Stretching zero-point energy of 1,3-thiasiletane

Consider the 6 bonds to hydrogen of 1,3-thiasiletane (SMILES C1[SiH2]CS1), in one puckered conformation, leaving out all other motion: 1 and 2 are C–H (1.101 Å, a = 1.97 Å⁻¹); 3 and 4 are C–H (1.100 Å, a = 1.95 Å⁻¹); 5 is Si–H (1.491 Å, a = 1.47 Å⁻¹); 6 is Si–H (1.495 Å, a = 1.48 Å⁻¹). With Δrᵢ a bond's extension and aᵢ its Morse parameter, let xᵢ = aᵢΔrᵢ ∈ ℝ, pᵢ = −i∂/∂xᵢ and yᵢ = 1 − exp(−xᵢ). Wilson's kinetic matrix and B3LYP/def2-SVP force constants, rounded and without couplings under 0.4%, give symmetric matrices g and f. In cm⁻¹, H = p·gp + y·fy, with

p·gp = 70.4(p₁² + p₂²) + 68.9(p₃² + p₄²) + 37.4p₅² + 38p₆² − 3.5(p₁p₃ + p₂p₄) − 0.84p₅p₆,
y·fy = 34000(y₁² + y₂²) + 35300(y₃² + y₄²) + 33200y₅² + 32200y₆² + 450(y₁y₃ + y₂y₄) + 500y₅y₆.

Bound its lowest eigenvalue E. All claims are about this model, not about experiment.

Bounds, including any figure marked "at least", are rounded outwards (lower ones down, upper ones up); within lower bounds, ε and d·η/2 are rounded up, and the bonds' energies down. The percentages below come from the printed numbers.

Uncoupled, each bond would be a Morse oscillator with energy √(gᵢᵢfᵢᵢ) − gᵢᵢ/4, in all 2·1529.5264 + 2·1542.3166 + 1104.9570 + 1096.6645 = 8345.3075. Since |2gᵢⱼpᵢpⱼ| ≤ ε(gᵢᵢpᵢ² + gⱼⱼpⱼ²) for ε = |gᵢⱼ|/√(gᵢᵢgⱼⱼ), and likewise for f, paying for the cross terms leaves the shares (0.974, 0.974, 0.974, 0.974, 0.988, 0.988) of the gᵢᵢ and (0.993, 0.993, 0.993, 0.993, 0.992, 0.992) of the fᵢᵢ. So E ≥ 2·1504.38 + 2·1516.96 + 1093.92 + 1085.71 = 8222.31, and with one quantum in bond 6 the next level is at least 10337.42.

Completing a square with any vector field F(x) gives p·gp ≥ div F − F·g⁻¹F. Take F = N(y − η) for a matrix N with diagonal d, so that div F = Σdᵢ(1 − yᵢ), and put η = f⁻¹d/2. What remains is a quadratic form, and

E ≥ tr N − d·η/2 whenever f − Nᵀg⁻¹N ⪰ 0.

For N = diag(1532.4, 1532.4, 1544.8, 1544.8, 1112.3, 1104.1) that matrix has the pivots 623, 623, 6.14, 6.14, 115, 5.48, and E ≥ 8370.8 − 86.54. The choice N = √(gf) makes the matrix vanish. Its trace is half the sum of the harmonic frequencies 2211.4, 2229.4, 3074.8, 3074.8, 3137.8, 3137.8, which before their rounding is at least 8432.9327. It has d = (1546.93, 1546.93, 1559.35, 1559.35, 1114.26, 1106.12) and η = (0.0226, 0.0226, 0.0219, 0.0219, 0.0167, 0.0170), whose unrounded values give d·η/2 ≤ 87.8887.

From above, take the product of exp(−bᵢ(1 − mᵢ)xᵢ + bᵢyᵢ), with b = (21.98, 21.98, 22.63, 22.63, 29.79, 29.11) and means ⟨y⟩ = m = (0.0226, 0.0226, 0.0219, 0.0219, 0.0167, 0.017). Its energy is 4128.939 (kinetic) + 4129.217 (variances) + 87.744 (m·fm). Ritz's method multiplies it by polynomials in y. Each distance below is to the best opposite bound, 8345.050534 or 8345.050536, relative to the anharmonic correction 87.8887.

method | bound | distance | time
N diagonal | ≥ 8284.26 | 69% | 20 ms
N on bonds that meet (12 entries) | ≥ 8345.0440 | 0.0074% | 20 ms
N full (36 entries) | ≥ 8345.0440 | 0.0074% | 7 ms
degree 0 (1 function) | ≤ 8345.91 | 0.98% | 30 ms
degree 2 (28 functions) | ≤ 8345.064 | 0.015% | 40 ms
degree 4 (210 functions) | ≤ 8345.050548 | 1.6×10⁻⁵% | 50 ms
degree 6 (924 functions) | ≤ 8345.050536 | 2.3×10⁻⁶% | 60 ms

Temple's inequality, with the variance 0.0009334 at degree 6 and the next level's bound 10337.42, gives E ≥ 8345.050534. That beats the full N. So 8345.050534 ≤ E ≤ 8345.050536 for 1,3-thiasiletane, and the uncoupled value is too high by at least 0.25.

Forcing some entries of N to zero, and maximizing its trace again, shows what the 5 kinds of pair with the largest |NᵢⱼNⱼᵢ| are worth; the loss is the fall in the lower bound. Couplings are relative to the geometric mean of the diagonal, and the correlation of the y's is the Ritz state's.

pairs | bonds | in g | in f | correlation | loss
(1,3) (2,4) | C–H, C–H | −0.025 | 0.006 | −0.016 | 57
(5,6) | Si–H, Si–H | −0.011 | 0.008 | −0.009 | 3.8
(1,2) | C–H, C–H | 0 | 0 | −1×10⁻¹¹ | <0.3
(1,4) (2,3) | C–H, C–H | 0 | 0 | −1×10⁻¹¹ | <0.3
(1,5) (2,5) | C–H, Si–H | 0 | 0 | 0.000 | <0.3

For other masses, recalculate the full N, and the Ritz value at degree 6 with b and m adapted to the new g. A deuteron on bond 1 makes g₁₁ = 37.97 and 7942.0237 ≤ E ≤ 7942.0307. A deuteron on bond 3 makes g₃₃ = 37.12 and 7937.9309 ≤ E ≤ 7937.9380. A deuteron on bond 5 makes g₅₅ = 19.34 and 8036.4895 ≤ E ≤ 8036.4960. A deuteron on bond 6 makes g₆₆ = 19.69 and 8039.6433 ≤ E ≤ 8039.6498. In this model deuterium therefore prefers bond 3 (C–H), by at least 4.0 cm⁻¹.

Gaps and ratios use the printed bounds unless stated. Intermediate decimals and uncertified values are each rounded from full precision. The final lower bound is from Temple's inequality.